Is there a gap in a qutrit chain with the move 01 ↔ 02?

Each site of an infinite chain has the states |0⟩, |1⟩, |2⟩, and H = Σhᵢ, where hᵢ acts on 2 consecutive sites as P₁ + P₂, with orthogonal projectors on
P₁: 2|01⟩ − 3|02⟩
P₂: the span of |10⟩, |12⟩
Bound Δ, the infimum of the positive spectrum over all finite defects and domain walls between zero-energy states.

All bounds are rounded outwards (lower ones down, upper ones up). The percentage width comes from the printed bounds.

The moves conserve the count N(1) + N(2). Up to period 3, the repeating patterns on which no term acts are 0, 1 and 2.

Upper bounds. H maps a finite defect in such patterns only to other shapes and positions of it, and any positive level among these is at least Δ. A search of thousands of defects for low levels gave these examples:
- …111 0 222… and …111 01 222… form a closed class, which stays in place. On it 13H = [[22,−6], [−6,30]]. Here the lowest level is (26 − 2√13)/13 ≤ 1.446.
- …111 000… cannot move. On it H = 1.
- …000 222… and …000 1 222… form a closed class, which stays in place. On it 13H = [[9,−6], [−6,17]]. Here the lowest level is (13 − 2√13)/13 ≤ 0.4453.

On 3 sites, h₁+h₂ splits the strings on which it acts into connected classes:
001 002 (and 2 more with this spectrum): [[4,−6], [−6,9]]/13, eigenvalues 0, 1
010 020 (and 1 more with this spectrum): [[17,−6], [−6,9]]/13, characteristic polynomial 13x² − 26x + 9, eigenvalues (13 − 2√13)/13, (13 + 2√13)/13
100 (and 7 more with this spectrum): 1
101 102: [[17,−6], [−6,22]]/13, eigenvalues 1, 2

A short certificate, checked exactly, is M = {h₁,h₂} + ΣᵢΣ_P aᵢ(P) Pᵢ ≥ 0, where h = ΣP:
projector | a₁, a₂ | 1 − Σa
P₁ | 0.55, 0.02 | 0.43
P₂ | 0.01, 0.56 | 0.43
The anticommutators have total weight 1 at distance 1, as in H², and farther terms commute and have products ≥ 0. So the translates of M add up to at most H² − 0.43H, and Δ ≥ 0.43. On each class of connected states on which a term acts, M is
001 002 (and 1 more with this spectrum): [[4,−6], [−6,9]]/650, eigenvalues 0, 1/50
010 020 (and 1 more with this spectrum): [[1748,−930], [−930,495]]/1300, eigenvalues 0.000123, 1.73
011 021: [[44,−66], [−66,99]]/260, eigenvalues 0, 11/20
100 (and 3 more with this spectrum): 1/100
101 102: [[821,−1212], [−1212,1831]]/1300, eigenvalues 1/100, 203/100
110 (and 3 more with this spectrum): 14/25

Lower bounds. Let εₘ be the least nonzero level of m consecutive terms with open ends. Terms more than 1 apart commute, so their products are ≥ 0, and ‖h‖ ≤ 1. Squaring the block and adding its translates, as Knabe did, then gives Δ ≥ (mεₘ − 1)/(m − 1). Gosset and Mozgunov's weights j(m + 1 − j) on the terms give (28/27)(ε₆ − 3/28) at m = 6. More flexibly, a semidefinite program makes Σᵢⱼhᵢhⱼ/(m − |i − j|) − γΣhᵢ/m + Y⊗1 − 1⊗Y ≥ 0 on the block, where Y acts on the excited states of m − 1 terms, within each class of strings that they connect. Over all translates Y cancels and only distant products are missing, so H² ≥ γH and Δ ≥ γ.
m | largest matrix | εₘ ≥ | in the class of | Knabe | Gosset–Mozgunov | unknowns in Y | γ | seconds
2 | 2 | 0.4452 | 010 | none | none | 3 | 0.445299 | 0.04
3 | 4 | 0.4452 | 0010 | 0.1678 | 0.201 | – | not run | 0.01
4 | 4 | 0.4452 | 00010 | 0.260 | 0.291 | – | not run | 0.06
5 | 8 | 0.4452 | 000010 | 0.3065 | 0.330 | – | not run | 0.09
6 | 8 | 0.4452 | 0000010 | 0.334 | 0.350 | – | not run | 0.2

What mattered at m = 2. Each version of that inequality is limited by a worst block state (uncertified), whose products at distance 0, 1, … add up to about the best γ, in units of its energy.
version | % of its energy in the leading parts of h | products by distance | γ
Y = 0 | P₁: 50, P₂: 50 | 1.000, −1.109 | none
full | P₁: 50, P₂: 50 | 1.000, −0.555 | 0.445299

So 0.445299 ≤ Δ ≤ 0.4453, a width of under 0.001% of the upper bound.